He⁺ in a tube of radius 6, m = 2: from a local energy fitted at a few configurations to a proof

An electron moves at distance r from a charge 2 fixed at the origin, and at distance ρ from the z axis. A hard wall confines it to ρ ≤ 6. E is the lowest level with angular momentum 2 about the z axis. In atomic units
  H = −∇²/2 + V, with V = −2/r.
A large variational calculation gives E ≈ −0.146847 (computed). The task is to prove a lower bound without a basis set.

The configurations are 0 ≤ ρ ≤ r with ρ ≤ 6. The lowest state is unique and has no nodes beyond those that its symmetry forces, so it is χ times a function of r and ρ, where χ = (x + iy)². As ∇²χ = 0, ∇²(χf) = χΔf, where Δf = ∇²f + 2∇χ·∇f/χ. Then
  |∇r|² = 1, |∇ρ|² = 1, ∇r·∇ρ = ρ/r, Δr = 6/r, Δρ = 5/ρ.

The local energy of φ = χ exp(−S) is
  W = Hφ/φ = V + ΔS/2 − |∇S|²/2.
For any state ψ of this form, integration by parts gives ⟨ψ|H − W|ψ⟩ = ∫|∇ψ − ψ∇φ/φ|²/2 ≥ 0, so E ≥ inf W (Barta's inequality). Here S must be finite inside the region. It may have cusps, but no kink across a surface, which would add a delta function to W. It is easy to choose the coefficients that maximize the lowest W on a sample of configurations, but that proves nothing, since the optimum tends to push W down wherever it is not sampled. So minimize W numerically to find a counterexample, a simple configuration where W is lower, add it to the sample, and optimize again. The coefficients are rounded one at a time, optimizing the rest again. Rounding can lower W a little. The final bound is a round number just below inf W, and its gap to E comes from the printed numbers. Where W can diverge, the constraint is that its leading coefficient is not negative. Limits are for ε → 0⁺.

Take S = αr + β ln(36 − ρ²) + γρ³/(3 + r)² + δρ⁴/r³ + ηρ²/(3 + ρ²), for which
  ∂S/∂r = α − 3δρ⁴/r⁴ − 2γρ³/(3 + r)³,
  ∂S/∂ρ = 4δρ³/r³ + 3γρ²/(3 + r)² + 2ηρ/(3 + ρ²) − 2ηρ³/(3 + ρ²)² − 2βρ/(36 − ρ²),
  ΔS = 6α/r + 32δρ²/r³ − 30δρ⁴/r⁵ + 21γρ/(3 + r)² − 24γρ³/(r(3 + r)³) + 6γρ³/(3 + r)⁴ + 12η/(3 + ρ²) − 20ηρ²/(3 + ρ²)² + 8ηρ⁴/(3 + ρ²)³ − 12β/(36 − ρ²) − 4βρ²/(36 − ρ²)².
The last three terms of S were picked by scanning about 55 simple ones, with constants sized from the variational wave function. That scan already optimized S over all configurations, and proved E ≥ −0.1534 with
  S = 0.696r − 0.953 ln(36 − ρ²) − 0.21ρ³/(3 + r)² + 0.009ρ⁴/r³ − 0.035ρ²/(3 + ρ²).
Here the coefficients are found again from a sample, and the known optimum's gap to E sets how finely to round, and when to stop.

Begin with a sample of typical configurations, drawn at random from the variational wave function and moved to the nearest points of a coarse grid:
  r = 6.5, ρ = 5 (at 50° to the axis): W ≈ −0.3077 + 0.4615α − 0.9587β + 0.3586γ + 0.6485δ + 0.009293η − (0.7071α − 0.4945β + 0.2458γ + 0.2476δ + 0.02081η)² − (0.4107β − 0.3755γ − 0.8226δ − 0.01729η)²
  r = 2, ρ = 1.5 (at 49° to the axis): W ≈ −1 + 1.5α − 0.1817β + 0.4842γ + 2.127δ + 0.4665η − (0.7071α − 0.04714β + 0.105γ + 0.2237δ + 0.1732η)² − (0.04157β − 0.1263γ − 0.7893δ − 0.1527η)²
  r = 4.5, ρ = 4.5 (perpendicular to the axis): W ≈ −0.4444 + 0.6667α − 0.5442β + 0.3504γ + 0.2222δ + 0.01396η − (0.7071α − 0.4041β + 0.4582γ + 0.7071δ + 0.03532η)²
  r = 2.5, ρ = 1.5 (at 37° to the axis): W ≈ −0.8 + 1.2α − 0.18173β + 0.43436γ + 1.5264δ + 0.46647η − (0.70711α − 0.037712β + 0.065982γ + 0.091641δ + 0.13854η)² − (0.050283β − 0.12623γ − 0.48875δ − 0.18471η)²
  r = 6, ρ = 4.5 (at 49° to the axis): W ≈ −0.3333 + 0.5α − 0.5442β + 0.375γ + 0.709δ + 0.01396η − (0.7071α − 0.303β + 0.221γ + 0.2237δ + 0.02649η)² − (0.2673β − 0.3508γ − 0.7893δ − 0.02336η)²
  r = 3, ρ = 1.5 (at 30° to the axis): W ≈ −0.6667 + α − 0.1817β + 0.3828γ + 1.021δ + 0.4665η − (0.7071α − 0.03143β + 0.04419γ + 0.04419δ + 0.1154η)² − (0.05443β − 0.1148γ − 0.3062δ − 0.2η)²
  r = 4.75, ρ = 4.5 (at 71° to the axis): W ≈ −0.4211 + 0.6316α − 0.5442β + 0.3679γ + 0.4794δ + 0.01396η − (0.7071α − 0.3828β + 0.4007γ + 0.5696δ + 0.03346η)² − (0.1294β − 0.229γ − 0.7699δ − 0.01131η)²
  r = 5.25, ρ = 5 (at 72° to the axis): W ≈ −0.381 + 0.5714α − 0.9587β + 0.3435γ + 0.4137δ + 0.009293η − (0.7071α − 0.6122β + 0.4273γ + 0.5817δ + 0.02577η)² − (0.196β − 0.2376γ − 0.745δ − 0.00825η)²
  r = 5, ρ = 5 (perpendicular to the axis): W ≈ −0.4 + 0.6α − 0.95868β + 0.32593γ + 0.2δ + 0.009293η − (0.70711α − 0.64282β + 0.48337γ + 0.70711δ + 0.027058η)²
  r = 1.75, ρ = 1.5 (at 59° to the axis): W ≈ −1.143 + 1.714α − 0.1817β + 0.502γ + 2.091δ + 0.4665η − (0.7071α − 0.05387β + 0.1368γ + 0.3817δ + 0.1979η)² − (0.03237β − 0.109γ − 0.9174δ − 0.1189η)²
  r = 5.5, ρ = 5.5 (perpendicular to the axis): W ≈ −0.36364 + 0.54545α − 2.8733β + 0.30384γ + 0.18182δ + 0.0064064η − (0.70711α − 1.3527β + 0.50504γ + 0.70711δ + 0.021106η)²
  r = 5, ρ = 4.5 (at 64° to the axis): W ≈ −0.4 + 0.6α − 0.54422β + 0.37787γ + 0.6237δ + 0.013964η − (0.70711α − 0.36365β + 0.35238γ + 0.46393δ + 0.031787η)² − (0.17613β − 0.29257γ − 0.89877δ − 0.015395η)²
  r = 1.5, ρ = 1.5 (perpendicular to the axis): W ≈ −1.3333 + 2α − 0.18173β + 0.50617γ + 0.66667δ + 0.46647η − (0.70711α − 0.062854β + 0.18332γ + 0.70711δ + 0.23089η)²
The last seven were added one at a time, because the fits to smaller samples overshot the computed E by too much.

Round 1. The best coefficients for the sample are about η = 3.3, δ = −0.0845, γ = −0.597, β = −1.503 and α = 0.3728, and the lowest W in it is then −0.0379. That is above the computed E, so W must be lower somewhere else.
A counterexample is r = 2ε, ρ = ε (at the origin, at 30° to the axis), where
  εW → 3α/2 + 49δ/32 − 1.
With these coefficients that is −0.57, so W → −∞. Add it to the sample.

Round 2. The best coefficients for the sample are about η = 2, δ = 0.059, γ = −0.89, β = −1.396 and α = 0.607, and the lowest W in it is then −0.0788. That is above the computed E, so W must be lower somewhere else.
A counterexample is r = 6, ρ = 6 − ε (at the wall, perpendicular to the axis), where
  ε²W → −β²/2 − β/2.
With these coefficients that is −0.28, so W → −∞. Add it to the sample.

Round 3. The best coefficients for the sample are about η = 1.7, δ = 0.064, γ = −0.66, β = −1 and α = 0.6016, and the lowest W in it is then −0.0949. That is above the computed E, so W must be lower somewhere else.
A counterexample is r = ε, ρ = 0 (at the origin, along the axis), where
  εW → 3α − 2.
With these coefficients that is −0.20, so W → −∞. Add it to the sample.

Round 4. The best coefficients for the sample are about η = 1.1, δ = 0.0773, γ = −0.64, β = −1 and α = 0.667, and the lowest W in it is then −0.1042. That is above the computed E, so W must be lower somewhere else.
A counterexample is r = 2, ρ = 2 (perpendicular to the axis), where
  W ≈ −1 + 1.5α − 0.195β + 0.494γ + 0.5δ + 0.227η − (0.707α − 0.0884β + 0.249γ + 0.707δ + 0.173η)².
With these coefficients that is −0.249. Add it to the sample.

Round 5. The best coefficients for the sample are about η = 0.38, δ = −0.0358, γ = −0.295, β = −1 and α = 0.7033, and the lowest W in it is then −0.1326. That is above the computed E, so W must be lower somewhere else.
A counterexample is r = 1.5ε, ρ = ε (at the origin, at 42° to the axis), where
  εW → 2α + 224δ/81 − 4/3.
With these coefficients that is −0.026, so W → −∞. Add it to the sample.

Round 6. The best coefficients for the sample are about η = 0.34, δ = −0.0307, γ = −0.304, β = −1 and α = 0.7092, and the lowest W in it is then −0.1332. That is above the computed E, so W must be lower somewhere else.
A counterexample is r = 1.38ε, ρ = ε (at the origin, at 46° to the axis), where
  εW tends to about 2.17391α + 3.09105δ − 1.44928.
With these coefficients that is −0.0024, so W → −∞. Add it to the sample.

Round 7. The best coefficients for the sample are about η = 0.334, δ = −0.03, γ = −0.305, β = −1 and α = 0.71, and the lowest W in it is then −0.1333. That is above the computed E, so W must be lower somewhere else.
A counterexample is r = 4, ρ = 3 (at 49° to the axis), where
  W ≈ −0.5 + 0.75α − 0.24691β + 0.44044γ + 1.0635δ + 0.0625η − (0.70711α − 0.11785β + 0.1809γ + 0.22373δ + 0.066291η)² − (0.10393β − 0.25772γ − 0.78926δ − 0.058463η)².
With these coefficients that is −0.2030. Add it to the sample.

Round 8. The best coefficients for the sample are about η = 0.032, δ = −0.005, γ = −0.155, β = −0.938 and α = 0.6738, and the lowest W in it is then −0.1514.
A counterexample is r = 2.3, ρ = 2 (at 60° to the axis), where
  W ≈ −0.869565 + 1.30435α − 0.195313β + 0.497654γ + 1.5313δ + 0.227405η − (0.707107α − 0.0768594β + 0.18668γ + 0.404291δ + 0.150582η)² − (0.0436478β − 0.14917γ − 0.918372δ − 0.085514η)².
With these coefficients that is −0.1582. Add it to the sample.

Round 9. The best coefficients for the sample are about η = −0.047, δ = 0.007, γ = −0.202, β = −0.942 and α = 0.696, and the lowest W in it is then −0.1517.
A counterexample is r = 1/ε, ρ = 0 (far away, along the axis), where
  W → −α²/2 − β/6 + 2η.
With these coefficients that is −0.1792. Add it to the sample.

Round 10. The best coefficients for the sample are about η = −0.034, δ = 0.0065, γ = −0.2, β = −0.943 and α = 0.694, and the lowest W in it is then −0.1517.
A counterexample is r = 3.14, ρ = 2.6 (at 56° to the axis), where
  W ≈ −0.63694 + 0.95541α − 0.22101β + 0.47107γ + 1.248δ + 0.10171η − (0.70711α − 0.10412β + 0.20758γ + 0.3324δ + 0.095886η)² − (0.070507β − 0.21327γ − 0.90032δ − 0.064928η)².
With these coefficients that is −0.1542. Add it to the sample.

Round 11. The best coefficients for the sample are about η = −0.031, δ = 0.015, γ = −0.235, β = −0.953 and α = 0.7053, and the lowest W in it is then −0.1523.
A counterexample is r = 3, ρ = 3 (perpendicular to the axis), where
  W ≈ −0.667 + α − 0.247β + 0.438γ + 0.333δ + 0.0625η − (0.707α − 0.157β + 0.354γ + 0.707δ + 0.0884η)².
With these coefficients that is −0.1544. Add it to the sample.

Round 12. The best coefficients for the sample are about η = −0.034, δ = 0.013, γ = −0.236, β = −0.972 and α = 0.702, and the lowest W in it is then −0.1527.
A counterexample is r = 5.3, ρ = 5.3 (perpendicular to the axis), where
  W ≈ −0.377358 + 0.566038α − 1.65644β + 0.312399γ + 0.188679δ + 0.00740536η − (0.707107α − 0.947577β + 0.496751γ + 0.707107δ + 0.0232633η)².
With these coefficients that is −0.1539. Add it to the sample.

Round 13. The best coefficients for the sample are about η = −0.034, δ = 0.012, γ = −0.23, β = −0.967 and α = 0.701, and the lowest W in it is then −0.1529.
A counterexample is r = 2.4, ρ = 2.4 (perpendicular to the axis), where
  W ≈ −0.83333 + 1.25α − 0.21101β + 0.47401γ + 0.41667δ + 0.13174η − (0.70711α − 0.11224β + 0.29487γ + 0.70711δ + 0.13269η)².
With these coefficients that is −0.1535. Add it to the sample.

Round 14. The best coefficients for the sample are about η = −0.032, δ = 0.013, γ = −0.234, β = −0.96 and α = 0.7056, and the lowest W in it is then −0.1529.
A counterexample is r = 3.55, ρ = 2.8 (at 52° to the axis), where
  W ≈ −0.5634 + 0.8451α − 0.2328β + 0.457γ + 1.169δ + 0.07932η − (0.7071α − 0.1109β + 0.1953γ + 0.2737δ + 0.07974η)² − (0.08644β − 0.2383γ − 0.8531δ − 0.06215η)².
With these coefficients that is −0.1536. Add it to the sample.

Round 15. The best coefficients for the sample are about η = −0.033, δ = 0.0099, γ = −0.21, β = −0.942 and α = 0.6987, and the lowest W in it is then −0.1531.
No configuration is much lower now. With S = 0.6987r − 0.942 ln(36 − ρ²) − 0.21ρ³/(3 + r)² + 0.0099ρ⁴/r³ − 0.033ρ²/(3 + ρ²), the inequality W ≥ −0.1535, with its denominators cleared, was verified rigorously for all configurations by Bernstein subdivision. That proves E ≥ −0.1535, which leaves a gap of 0.0067 to the computed E. This bound is worse than the −0.1534 that the scan had already proved. Without rounding, the lowest W in the sample could reach −0.1530 (computed). So no coefficients can give more than about that, and the rest of the gap needs more terms.